# Superexchange as a rigorous lower bound: 6 electrons in 5 orbitals of the molecule C#COO with its O3–O4 bond stretched to 1.65 Å

The molecule C₂H₂O₂ (SMILES C#COO, with its heavy atoms numbered from the left), with its O3–O4 bond stretched from 1.45 to 1.65 Å. It lies in the xy plane. Bond lengths in Å: C1–C2 1.20. We keep 6 electrons in 5 atom-centred combinations of RHF/6-31G orbitals, and freeze the other 24. They are 1 = pz(O3), 2 = p(O3→O4), 3 = p(O4→O3), 4 = p(C1), 5 = p(C2). Only the Coulomb integrals (pp|qq) and the larger exchange integrals (pq|pq) are kept, and the mean field of the others is included in h.

H = Σ h_pq E_pq + ½ Σ (pq|rs) (E_pq E_rs − δ_qr E_ps), where E_pq = a†_p↑ a_q↑ + a†_p↓ a_q↓. It is defined by these rounded integrals, in units of 10 millihartree, with h_pq = h_qp and (pq|rs) = (qp|rs) = (rs|pq). Any others are zero.
h11 = −302, h22 = −316, h33 = −212, h44 = −149, h55 = −208, h23 = −21, h24 = −4, h25 = 15, h34 = −1, h45 = −19
(11|11) = 76, (11|22) = 73, (11|33) = 33, (11|44) = 21, (11|55) = 36, (22|22) = 89, (22|33) = 40, (22|44) = 20, (22|55) = 36, (33|33) = 85, (33|44) = 15, (33|55) = 22, (44|44) = 63, (44|55) = 36, (55|55) = 66
(12|12) = 5

Proved bounds are rounded outwards, and the gaps between them come from the printed numbers. Means, estimates and other approximate numbers below are rounded one at a time, so a list of them can miss its exact total in the last digit, and one that shows as zero may just be small. The bounds and gains that are used to compare choices come from unrounded coefficients, so a proof with rounded ones can differ from them. Choices that are combined are tuned again together, so their gains do not simply add.

The aim is to bound the lowest energy E of 6 electrons from below, starting from the limit of weak hopping. Write n_p = E_pp, T_pq = E_pq + E_qp and S_p for the spin in orbital p, with numbers in place of subscripts, as in T12.

## Charges, spins and hops

An exchange integral K = (pq|pq) contributes −2K S_p·S_q − ½ K n_p n_q, and also moves a pair between the occupations (n_p, n_q) = (2, 0) and (0, 2) with the amplitude K. Adding K to the energy of each of those two makes that pair hopping a square. Dropping these squares leaves
H ≥ D − 21 T23 − 4 T24 + 15 T25 − T34 − 19 T45 − 10 S1·S2,
where D depends only on the occupations. It is Σ h_pp n_p, plus (pp|pp) for each doubly occupied orbital, plus ((pp|qq) − ½ K) n_p n_q for each p < q, less K where they hold (2, 0) or (0, 2).

Writing the occupations of orbitals 1 to 5 in a row, D is lowest for 21111, where it is −923. If the hops t T_pq between two singly occupied orbitals lead to occupations that are higher by Δ and Δ′, second-order perturbation theory lowers their singlet by J ≈ 2t²/Δ + 2t²/Δ′. That is Anderson's superexchange, which is an estimate and not a bound.

| hop | t | rise in D | estimated J |
| --- | --- | --- | --- |
| T23 | −21 | 39 (to 22011), 50 (to 20211) | 40.26 |
| T24 | −4 | 26 (to 22101), 81 (to 20121) | 1.63 |
| T25 | 15 | 16 (to 22110), 62 (to 20112) | 35.38 |
| T34 | −1 | 37 (to 21201), 81 (to 21021) | 0.08 |
| T45 | −19 | 33 (to 21120), 24 (to 21102) | 51.96 |

## A trial state

H is small enough to diagonalize numerically, so we use the ground state to choose the total spin and up to six ways to pair the spins. Start from a spin state Φ with the occupations 21111, creating the electrons in the order of their orbitals. A bracket [pq] means that the spins of p and q are ↑↓ − ↓↑. Then mix in the hops, with amplitudes that are tuned between 0 and twice the estimate −t/Δ, and rounded:
Φ = 5[23][45] − [24][35]
X = 0.4 E23 + 0.31 E32 + 0.1 E42 − 0.35 E25 − 0.18 E52 + 0.05 E34 + 0.02 E43 + 0.35 E45 + 0.45 E54
ψ = (1 + X + X²/2) Φ
Summing exactly over its determinants gives, for the main couplings and hops,
⟨S2·S3⟩ ≈ −0.55, ⟨S2·S5⟩ ≈ −0.09, ⟨S4·S5⟩ ≈ −0.52
⟨T23⟩ ≈ 1.50, ⟨T25⟩ ≈ −0.52, ⟨T45⟩ ≈ 1.59
The hops contribute −69.688 to its energy and the rest of H −905.997, both rounded up, so E ≤ −975.68.

## Completing the square on each hop

When orbitals p and q hold two electrons, T_pq connects only their singlet |s⟩ to |20⟩ and |02⟩, each with the amplitude √2. For any α, α′ > 0 take the vectors x = α|20⟩ + √2 t|s⟩ and y = α′|02⟩ + √2 t|s⟩. The nonnegative operator xx†/α + yy†/α′ is then that part of t T_pq, plus α|20⟩⟨20| + α′|02⟩⟨02| + J|s⟩⟨s|. When they hold one or three electrons, T_pq has the eigenvalues ±1, so t T_pq + |t| ≥ 0. Altogether,
t T_pq ≥ −F(n_p, n_q) − J |s⟩⟨s|, with J = 2t²/α + 2t²/α′,
where F(2, 0) = α, F(0, 2) = α′, F = |t| when n_p + n_q is odd, and F = 0 otherwise. On singly occupied orbitals |s⟩⟨s| = ¼ − S_p·S_q.

A larger α gives a smaller J, but it is taken from the energy of the ionic occupations, which mustn't sink below the rest. So α can be about Δ, less |t| for each other hop that the transfer leaves with an odd number of electrons, plus the spin energy that the transfer destroys. Occupations with two transfers limit the sum of two α, and at a fixed sum, Σ t²/α is least with each α in proportion to |t|. These values were tuned numerically, and each J is rounded up. To allow for rounding, the tuning for a proof keeps 1.5 millihartree to spare on all the occupations but those of Φ.

| hop | Σ of the sizes of the other hops at its ends | α | α′ | J |
| --- | --- | --- | --- | --- |
| T23 | 20 | 56 | 59 | 30.7 |
| T24 | 56 | 34 | 56 | 1.52 |
| T25 | 44 | 28 | 30 | 31.08 |
| T34 | 44 | 2 | 1.9 | 2.06 |
| T45 | 20 | 49 | 46 | 30.44 |

Now H is at least D − Σ F plus spin terms. These are −J/4 for each hop whose orbitals are both singly occupied, and the Heisenberg model
−10 S1·S2 + 30.7 S2·S3 + 1.52 S2·S4 + 31.08 S2·S5 + 2.06 S3·S4 + 30.44 S4·S5

## Bounding the spins

In 21111 only orbitals 2, 3, 4 and 5 have spins, so concentrate on the couplings among those, and bound each of the others by itself. Each S_p·S_q lies between −¾ and ¼, which gives about −71.85. But a spin can't satisfy all its couplings at once, so split the model into clusters and bound each whole. Three spins with the couplings a, b and c have their lowest doublet at −(a + b + c)/4 − ½ √(a² + b² + c² − ab − bc − ca), because adding (a + b + c)/4 leaves an operator whose square is constant on doublets. The formula for three spins also gives the lowest singlet of four spins, with a, b, c = J12 + J34, J13 + J24, J14 + J23 in terms of their couplings. Every level of four spins that isn't a singlet appears among the four states with one spin down.

- 30.7 S2·S3 + 1.52 S2·S4 + 31.08 S2·S5 + 2.06 S3·S4 + 30.44 S4·S5 has a, b, c = 61.14, 1.52, 33.14, so the lowest singlet is near −49.78, the lowest state with one spin down near −29.09 and the state with all spins up near 23.95. It is at least −49.79.

With −J/4 for each hop between lone spins, summed and rounded down, the spin terms in 21111 are at least −49.79 − 23.95 = −73.74.

## Checking the occupations

An empty or doubly occupied orbital has no spin, so it drops out of its clusters, and what is left of each is bounded in the same way, rounding down. What remains is a classical problem: to find the lowest total among the 45 ways to occupy the orbitals. The closest contenders are these.

| occupations | D − D(21111) | Σ F | spin terms, at least | total |
| --- | --- | --- | --- | --- |
| 21111 | 0 | 0 | −73.74 | −73.74 |
| 21102 | 24 | 66 | −30.71 | −72.71 |
| 12102 | 30 | 102 | 0 | −72 |
| 22020 | 63 | 134.9 | 0 | −71.9 |
| 20202 | 65 | 137 | 0 | −72 |
| 20220 | 92 | 164 | 0 | −72 |

The other 39 have totals of at least −67.44. Hence E ≥ −923 − 73.74 = −996.74.

The lower bound is at most 21.06 below the upper bound. Evaluating each nonnegative part in ψ shows where that slack lies.

| part | slack |
| --- | --- |
| the squares for T23 | 3.30 |
| the squares for T25 | 6.09 |
| the squares for T45 | 2.86 |
| the squares for the weaker hops | 4.24 |
| the squares for pair hopping | 0.44 |
| the bounds on the spin terms | 0.42 |
| occupations whose total isn't the lowest | 3.71 |

## Letting α depend on the other orbitals

A transfer can cost much less once other electrons have moved, and a single α has to respect the cheapest case. The least rise in D for each of the main hops between lone spins, first from 21111 and then from any occupations with one electron at each of its ends, is: T23, 39 and −22; T24, 26 and −53; T25, 16 and −56; T34, 37 and 3; T45, 24 and 15.

The other orbitals' occupations commute with T_pq, so its squares may depend on them. When they differ from those in 21111, use other values β and β′ in place of α and α′. The singlet then costs 2t²/β + 2t²/β′, and any excess over J, rounded up, becomes F(1, 1).

With everything optimized again and nothing rounded, the bound would be about −996.08 without any β. From there, using β for one hop would gain (computed, not proved): T23, 2.54; T24, 0.02; T25, 5.95; T34, 1.07; T45, 2.46. Doing it for all of these would gain 5.99. A hop can help with others though not alone, so start from all of them, and leave out each in turn, smallest gain first, if nine tenths of that total remains. Do it for T25.

| hop | α | α′ | J | β, β′ and F(1, 1) |
| --- | --- | --- | --- | --- |
| T23 | 54 | 65 | 29.91 | none |
| T24 | 33 | 43 | 1.72 | none |
| T25 | 38 | 84 | 17.2 | 16, 17, 37.4 |
| T34 | 7.5 | 9 | 0.49 | none |
| T45 | 50 | 41 | 32.05 | none |

The clusters become
- 29.91 S2·S3 + 1.72 S2·S4 + 17.2 S2·S5 + 0.49 S3·S4 + 32.05 S4·S5 has a, b, c = 61.96, 1.72, 17.69, so the lowest singlet is near −47.37, the lowest state with one spin down near −21.71 and the state with all spins up near 20.34. It is at least −47.37.

With −J/4 for each hop between lone spins, summed and rounded down, the spin terms in 21111 are at least −47.37 − 20.35 = −67.72.

| occupations | D − D(21111) | Σ F | spin terms, at least | total |
| --- | --- | --- | --- | --- |
| 21111 | 0 | 0 | −67.72 | −67.72 |
| 12111 | 5 | 40 | −32.18 | −67.18 |
| 22110 | 16 | 82 | −0.5 | −66.5 |
| 21102 | 24 | 61 | −29.92 | −66.92 |
| 12102 | 30 | 96 | 0 | −66 |
| 21120 | 33 | 70 | −29.92 | −66.92 |
| 21201 | 37 | 88.9 | −17.2 | −69.1 |
| 22011 | 39 | 74 | −32.06 | −67.06 |
| 20211 | 50 | 85 | −32.06 | −67.06 |
| 20112 | 62 | 128 | −0.5 | −66.5 |

The other 35 have totals of at least −66. Hence E ≥ −923 − 69.1 = −992.1.

The lower bound is at most 16.42 below the upper bound. Evaluating each nonnegative part in ψ shows where that slack lies.

| part | slack |
| --- | --- |
| the squares for T23 | 2.92 |
| the squares for T25 | 3.07 |
| the squares for T45 | 3.37 |
| the squares for the weaker hops | 3.84 |
| the squares for pair hopping | 0.44 |
| the bounds on the spin terms | 0.05 |
| occupations whose total isn't the lowest | 2.73 |

## Result

So −992.10 ≤ E ≤ −975.68 is proved for this Hamiltonian. The window is 16.42 wide (about 164 millihartree). Diagonalizing in floating point gives E ≈ −978.87, which isn't part of the proof.

# The same method for 6 electrons in 5 orbitals of the molecule C#COO with its O3–O4 bond stretched to 1.85 Å

The molecule C₂H₂O₂ (SMILES C#COO, with its heavy atoms numbered from the left), with its O3–O4 bond stretched from 1.45 to 1.85 Å. It lies in the xy plane. Bond lengths in Å: C1–C2 1.20. We keep 6 electrons in 5 atom-centred combinations of RHF/6-31G orbitals, and freeze the other 24. They are 1 = pz(O3), 2 = p(O3→O4), 3 = p(O4→O3), 4 = p(C1), 5 = p(C2). Only the Coulomb integrals (pp|qq) and the larger exchange integrals (pq|pq) are kept, and the mean field of the others is included in h.

H = Σ h_pq E_pq + ½ Σ (pq|rs) (E_pq E_rs − δ_qr E_ps), where E_pq = a†_p↑ a_q↑ + a†_p↓ a_q↓. It is defined by these rounded integrals, in units of 10 millihartree, with h_pq = h_qp and (pq|rs) = (qp|rs) = (rs|pq). Any others are zero.
h11 = −297, h22 = −306, h33 = −195, h44 = −147, h55 = −207, h23 = −14, h24 = −4, h25 = 15, h34 = −1, h45 = −19
(11|11) = 76, (11|22) = 72, (11|33) = 29, (11|44) = 21, (11|55) = 36, (22|22) = 85, (22|33) = 35, (22|44) = 20, (22|55) = 36, (33|33) = 82, (33|44) = 15, (33|55) = 21, (44|44) = 63, (44|55) = 36, (55|55) = 66
(12|12) = 4

The aim is to bound the lowest energy E of 6 electrons from below, starting from the limit of weak hopping.

## Charges, spins and hops

An exchange integral K = (pq|pq) contributes −2K S_p·S_q − ½ K n_p n_q, and also moves a pair between the occupations (n_p, n_q) = (2, 0) and (0, 2) with the amplitude K. Adding K to the energy of each of those two makes that pair hopping a square. Dropping these squares leaves
H ≥ D − 14 T23 − 4 T24 + 15 T25 − T34 − 19 T45 − 8 S1·S2,
where D depends only on the occupations. It is Σ h_pp n_p, plus (pp|pp) for each doubly occupied orbital, plus ((pp|qq) − ½ K) n_p n_q for each p < q, less K where they hold (2, 0) or (0, 2).

Writing the occupations of orbitals 1 to 5 in a row, D is lowest for 21111, where it is −898.

| hop | t | rise in D | estimated J |
| --- | --- | --- | --- |
| T23 | −14 | 41 (to 22011), 52 (to 20211) | 17.10 |
| T24 | −4 | 24 (to 22101), 80 (to 20121) | 1.73 |
| T25 | 15 | 16 (to 22110), 59 (to 20112) | 35.75 |
| T34 | −1 | 35 (to 21201), 80 (to 21021) | 0.08 |
| T45 | −19 | 35 (to 21120), 22 (to 21102) | 53.45 |

## A trial state

H is small enough to diagonalize numerically, so we use the ground state to choose the total spin and up to six ways to pair the spins. Start from a spin state Φ with the occupations 21111, creating the electrons in the order of their orbitals. A bracket [pq] means that the spins of p and q are ↑↓ − ↓↑. Then mix in the hops, with amplitudes that are tuned between 0 and twice the estimate −t/Δ, and rounded:
Φ = 5[23][45] − [24][35]
X = 0.3 E23 + 0.24 E32 + 0.1 E42 − 0.42 E25 − 0.2 E52 + 0.06 E34 + 0.03 E43 + 0.35 E45 + 0.51 E54
ψ = (1 + X + X²/2) Φ
Summing exactly over its determinants gives, for the main couplings and hops,
⟨S2·S3⟩ ≈ −0.57, ⟨S2·S5⟩ ≈ −0.11, ⟨S4·S5⟩ ≈ −0.49
⟨T23⟩ ≈ 1.27, ⟨T25⟩ ≈ −0.63, ⟨T45⟩ ≈ 1.61
The hops contribute −57.962 to its energy and the rest of H −882.958, both rounded up, so E ≤ −940.92.

## Completing the square on each hop

These values were tuned numerically, and each J is rounded up.

| hop | Σ of the sizes of the other hops at its ends | α | α′ | J |
| --- | --- | --- | --- | --- |
| T23 | 20 | 40 | 43 | 18.92 |
| T24 | 49 | 29 | 61 | 1.63 |
| T25 | 37 | 31 | 34 | 27.76 |
| T34 | 37 | 2.2 | 2.1 | 1.87 |
| T45 | 20 | 51 | 43 | 30.95 |

Now H is at least D − Σ F plus spin terms. These are −J/4 for each hop whose orbitals are both singly occupied, and the Heisenberg model
−8 S1·S2 + 18.92 S2·S3 + 1.63 S2·S4 + 27.76 S2·S5 + 1.87 S3·S4 + 30.95 S4·S5

## Bounding the spins

In 21111 only orbitals 2, 3, 4 and 5 have spins, so concentrate on the couplings among those, and bound each of the others by itself. Each S_p·S_q lies between −¾ and ¼, which gives about −60.85. But a spin can't satisfy all its couplings at once, so split the model into clusters and bound each whole.

- 18.92 S2·S3 + 1.63 S2·S4 + 27.76 S2·S5 + 1.87 S3·S4 + 30.95 S4·S5 has a, b, c = 49.87, 1.63, 29.63, so the lowest singlet is near −41.26, the lowest state with one spin down near −26.40 and the state with all spins up near 20.28. It is at least −41.27.

With −J/4 for each hop between lone spins, summed and rounded down, the spin terms in 21111 are at least −41.27 − 20.29 = −61.56.

## Checking the occupations

What remains is a classical problem: to find the lowest total among the 45 ways to occupy the orbitals. The closest contenders are these.

| occupations | D − D(21111) | Σ F | spin terms, at least | total |
| --- | --- | --- | --- | --- |
| 21111 | 0 | 0 | −61.56 | −61.56 |
| 12111 | 5 | 33 | −31.45 | −59.45 |
| 21102 | 22 | 63 | −18.92 | −59.92 |
| 12102 | 28 | 87 | 0 | −59 |
| 12120 | 39 | 97 | 0 | −58 |
| 20202 | 64 | 122.2 | 0 | −58.2 |
| 22020 | 66 | 124.1 | 0 | −58.1 |
| 20220 | 97 | 155 | 0 | −58 |

The other 37 have totals of at least −54.92. Hence E ≥ −898 − 61.56 = −959.56.

The lower bound is at most 18.64 below the upper bound.

| part | slack |
| --- | --- |
| the squares for T23 | 3.24 |
| the squares for T25 | 4.47 |
| the squares for T45 | 2.25 |
| the squares for the weaker hops | 4.05 |
| the squares for pair hopping | 0.28 |
| the bounds on the spin terms | 0.40 |
| occupations whose total isn't the lowest | 3.97 |
| rounding of the total and of the rows above | −0.02 |

## Letting α depend on the other orbitals

The least rise in D for each of the main hops between lone spins, first from 21111 and then from any occupations with one electron at each of its ends, is: T23, 41 and −25; T24, 24 and −58; T25, 16 and −58; T34, 35 and 5; T45, 22 and 12.

The other orbitals' occupations commute with T_pq, so its squares may depend on them. When they differ from those in 21111, use other values β and β′ in place of α and α′.

With everything optimized again and nothing rounded, the bound would be about −958.41 without any β. From there, using β for one hop would gain (computed, not proved): T23, 1.85; T24, 0.01; T25, 3.04; T34, 0.60; T45, 0.98. Doing it for all of these would gain 3.17. A hop can help with others though not alone, so start from all of them, and leave out each in turn, smallest gain first, if nine tenths of that total remains. Do it for T25.

| hop | α | α′ | J | β, β′ and F(1, 1) |
| --- | --- | --- | --- | --- |
| T23 | 47 | 56 | 15.35 | none |
| T24 | 6 | 6 | 10.67 | none |
| T25 | 30 | 30 | 30 | 15, 18, 25 |
| T34 | 2.3 | 2.6 | 1.64 | none |
| T45 | 57 | 44 | 29.08 | none |

The clusters become
- 15.35 S2·S3 + 10.67 S2·S4 + 30 S2·S5 + 1.64 S3·S4 + 29.08 S4·S5 has a, b, c = 44.43, 10.67, 31.64, so the lowest singlet is near −36.45, the lowest state with one spin down near −25.05 and the state with all spins up near 21.69. It is at least −36.45.

With −J/4 for each hop between lone spins, summed and rounded down, the spin terms in 21111 are at least −36.45 − 21.69 = −58.14.

| occupations | D − D(21111) | Σ F | spin terms, at least | total |
| --- | --- | --- | --- | --- |
| 21111 | 0 | 0 | −58.14 | −58.14 |
| 12111 | 5 | 33 | −29.51 | −57.51 |
| 21102 | 22 | 64 | −15.36 | −57.36 |
| 21201 | 35 | 64.3 | −30 | −59.3 |
| 21120 | 35 | 77 | −15.36 | −57.36 |
| 20202 | 64 | 120.3 | 0 | −56.3 |
| 22020 | 66 | 121.6 | 0 | −55.6 |

The other 38 have totals of at least −55.08. Hence E ≥ −898 − 59.3 = −957.3.

The lower bound is at most 16.38 below the upper bound.

| part | slack |
| --- | --- |
| the squares for T23 | 1.71 |
| the squares for T25 | 4.53 |
| the squares for T45 | 1.64 |
| the squares for the weaker hops | 3.08 |
| the squares for pair hopping | 0.28 |
| the bounds on the spin terms | 0.39 |
| occupations whose total isn't the lowest | 4.76 |
| rounding of the total and of the rows above | −0.01 |

## Result

So −957.30 ≤ E ≤ −940.92 is proved for this Hamiltonian. The window is 16.38 wide (about 164 millihartree). Diagonalizing in floating point gives E ≈ −942.92, which isn't part of the proof.

# The same method for 6 electrons in 5 orbitals of the molecule C#COO with its O3–O4 bond stretched to 2.55 Å

The molecule C₂H₂O₂ (SMILES C#COO, with its heavy atoms numbered from the left), with its O3–O4 bond stretched from 1.45 to 2.55 Å. It lies in the xy plane. Bond lengths in Å: C1–C2 1.20; C2–O3 1.29. We keep 6 electrons in 5 atom-centred combinations of RHF/6-31G orbitals, and freeze the other 24. They are 1 = pz(O3), 2 = p(O3→O4), 3 = p(O4→O3), 4 = p(C1), 5 = p(C2). Only the Coulomb integrals (pp|qq) and the larger exchange integrals (pq|pq) are kept, and the mean field of the others is included in h.

H = Σ h_pq E_pq + ½ Σ (pq|rs) (E_pq E_rs − δ_qr E_ps), where E_pq = a†_p↑ a_q↑ + a†_p↓ a_q↓. It is defined by these rounded integrals, in units of 10 millihartree, with h_pq = h_qp and (pq|rs) = (qp|rs) = (rs|pq). Any others are zero.
h11 = −288, h22 = −290, h33 = −159, h44 = −143, h55 = −203, h23 = −4, h24 = −4, h25 = 15, h34 = −1, h45 = −19
(11|11) = 75, (11|22) = 70, (11|33) = 21, (11|44) = 21, (11|55) = 36, (22|22) = 81, (22|33) = 24, (22|44) = 20, (22|55) = 36, (33|33) = 76, (33|44) = 13, (33|55) = 17, (44|44) = 63, (44|55) = 35, (55|55) = 66
(12|12) = 4

The aim is to bound the lowest energy E of 6 electrons from below, starting from the limit of weak hopping.

## Charges, spins and hops

An exchange integral K = (pq|pq) contributes −2K S_p·S_q − ½ K n_p n_q, and also moves a pair between the occupations (n_p, n_q) = (2, 0) and (0, 2) with the amplitude K. Adding K to the energy of each of those two makes that pair hopping a square. Dropping these squares leaves
H ≥ D − 4 T23 − 4 T24 + 15 T25 − T34 − 19 T45 − 8 S1·S2,
where D depends only on the occupations. It is Σ h_pp n_p, plus (pp|pp) for each doubly occupied orbital, plus ((pp|qq) − ½ K) n_p n_q for each p < q, less K where they hold (2, 0) or (0, 2).

Writing the occupations of orbitals 1 to 5 in a row, D is lowest for 21111, where it is −859.

| hop | t | rise in D | estimated J |
| --- | --- | --- | --- |
| T23 | −4 | 46 (to 22011), 59 (to 20211) | 1.24 |
| T24 | −4 | 20 (to 22101), 80 (to 20121) | 2.00 |
| T25 | 15 | 14 (to 22110), 57 (to 20112) | 40.04 |
| T34 | −1 | 33 (to 21201), 80 (to 21021) | 0.09 |
| T45 | −19 | 38 (to 21120), 21 (to 21102) | 53.38 |

## A trial state

H is small enough to diagonalize numerically, so we use the ground state to choose the total spin and up to six ways to pair the spins. Start from a spin state Φ with the occupations 21111, creating the electrons in the order of their orbitals. A bracket [pq] means that the spins of p and q are ↑↓ − ↓↑. Then mix in the hops, with amplitudes that are tuned between 0 and twice the estimate −t/Δ, and rounded:
Φ = 5[23][45] − 2[24][35]
X = 0.09 E23 + 0.07 E32 + 0.05 E42 − 0.59 E25 − 0.26 E52 + 0.05 E34 + 0.03 E43 + 0.39 E45 + 0.65 E54
ψ = (1 + X + X²/2) Φ
Summing exactly over its determinants gives, for the main couplings and hops,
⟨S2·S5⟩ ≈ −0.22, ⟨S4·S5⟩ ≈ −0.37
⟨T25⟩ ≈ −1.02, ⟨T45⟩ ≈ 1.46
The hops contribute −44.60 to its energy and the rest of H −848.52, both rounded up, so E ≤ −893.12.

## Completing the square on each hop

These values were tuned numerically, and each J is rounded up.

| hop | Σ of the sizes of the other hops at its ends | α | α′ | J |
| --- | --- | --- | --- | --- |
| T23 | 20 | 27 | 19 | 2.87 |
| T24 | 39 | 14 | 14 | 4.58 |
| T25 | 27 | 23 | 46 | 29.35 |
| T34 | 27 | 4.1 | 6 | 0.83 |
| T45 | 20 | 60 | 43 | 28.83 |

Now H is at least D − Σ F plus spin terms. These are −J/4 for each hop whose orbitals are both singly occupied, and the Heisenberg model
−8 S1·S2 + 2.87 S2·S3 + 4.58 S2·S4 + 29.35 S2·S5 + 0.83 S3·S4 + 28.83 S4·S5

## Bounding the spins

In 21111 only orbitals 2, 3, 4 and 5 have spins, so concentrate on the couplings among those, and bound each of the others by itself. Each S_p·S_q lies between −¾ and ¼, which gives about −49.85. But a spin can't satisfy all its couplings at once, so split the model into clusters and bound each whole.

- 2.87 S2·S3 + 4.58 S2·S4 + 29.35 S2·S5 + 0.83 S3·S4 + 28.83 S4·S5 has a, b, c = 31.7, 4.58, 30.18, so the lowest singlet is near −29.81, the lowest state with one spin down near −27.36 and the state with all spins up near 16.62. It is at least −29.82.

With −J/4 for each hop between lone spins, summed and rounded down, the spin terms in 21111 are at least −29.82 − 16.62 = −46.44.

## Checking the occupations

What remains is a classical problem: to find the lowest total among the 45 ways to occupy the orbitals. The closest contenders are these.

| occupations | D − D(21111) | Σ F | spin terms, at least | total |
| --- | --- | --- | --- | --- |
| 21111 | 0 | 0 | −46.44 | −46.44 |
| 12111 | 6 | 23 | −29.05 | −46.05 |
| 21102 | 21 | 63 | −2.88 | −44.88 |
| 21120 | 38 | 80 | −2.88 | −44.88 |
| 12120 | 43 | 88 | 0 | −45 |
| 20202 | 68 | 112.1 | 0 | −44.1 |
| 22020 | 72 | 116 | 0 | −44 |

The other 38 have totals of at least −36.84. Hence E ≥ −859 − 46.44 = −905.44.

The lower bound is at most 12.32 below the upper bound.

| part | slack |
| --- | --- |
| the squares for T25 | 3.14 |
| the squares for T45 | 0.95 |
| the squares for the weaker hops | 4.51 |
| the squares for pair hopping | 0.13 |
| the bounds on the spin terms | 0.22 |
| occupations whose total isn't the lowest | 3.36 |
| rounding of the total and of the rows above | 0.01 |

## Letting α depend on the other orbitals

The least rise in D for each of the main hops between lone spins, first from 21111 and then from any occupations with one electron at each of its ends, is: T23, 46 and −26; T24, 20 and −66; T25, 14 and −62; T34, 33 and 11; T45, 21 and 9.

The other orbitals' occupations commute with T_pq, so its squares may depend on them. When they differ from those in 21111, use other values β and β′ in place of α and α′.

With everything optimized again and nothing rounded, the bound would be about −904.68 without any β. From there, using β for one hop would gain (computed, not proved): T23, 0.17; T24, 0.00; T25, 0.49; T34, 0.00; T45, 0.30. Doing it for all of these would gain 0.54. That is too little of the gap of 12.32 to be worth a second proof.

## Result

So −905.44 ≤ E ≤ −893.12 is proved for this Hamiltonian. The window is 12.32 wide (about 123 millihartree). Diagonalizing in floating point gives E ≈ −893.57, which isn't part of the proof.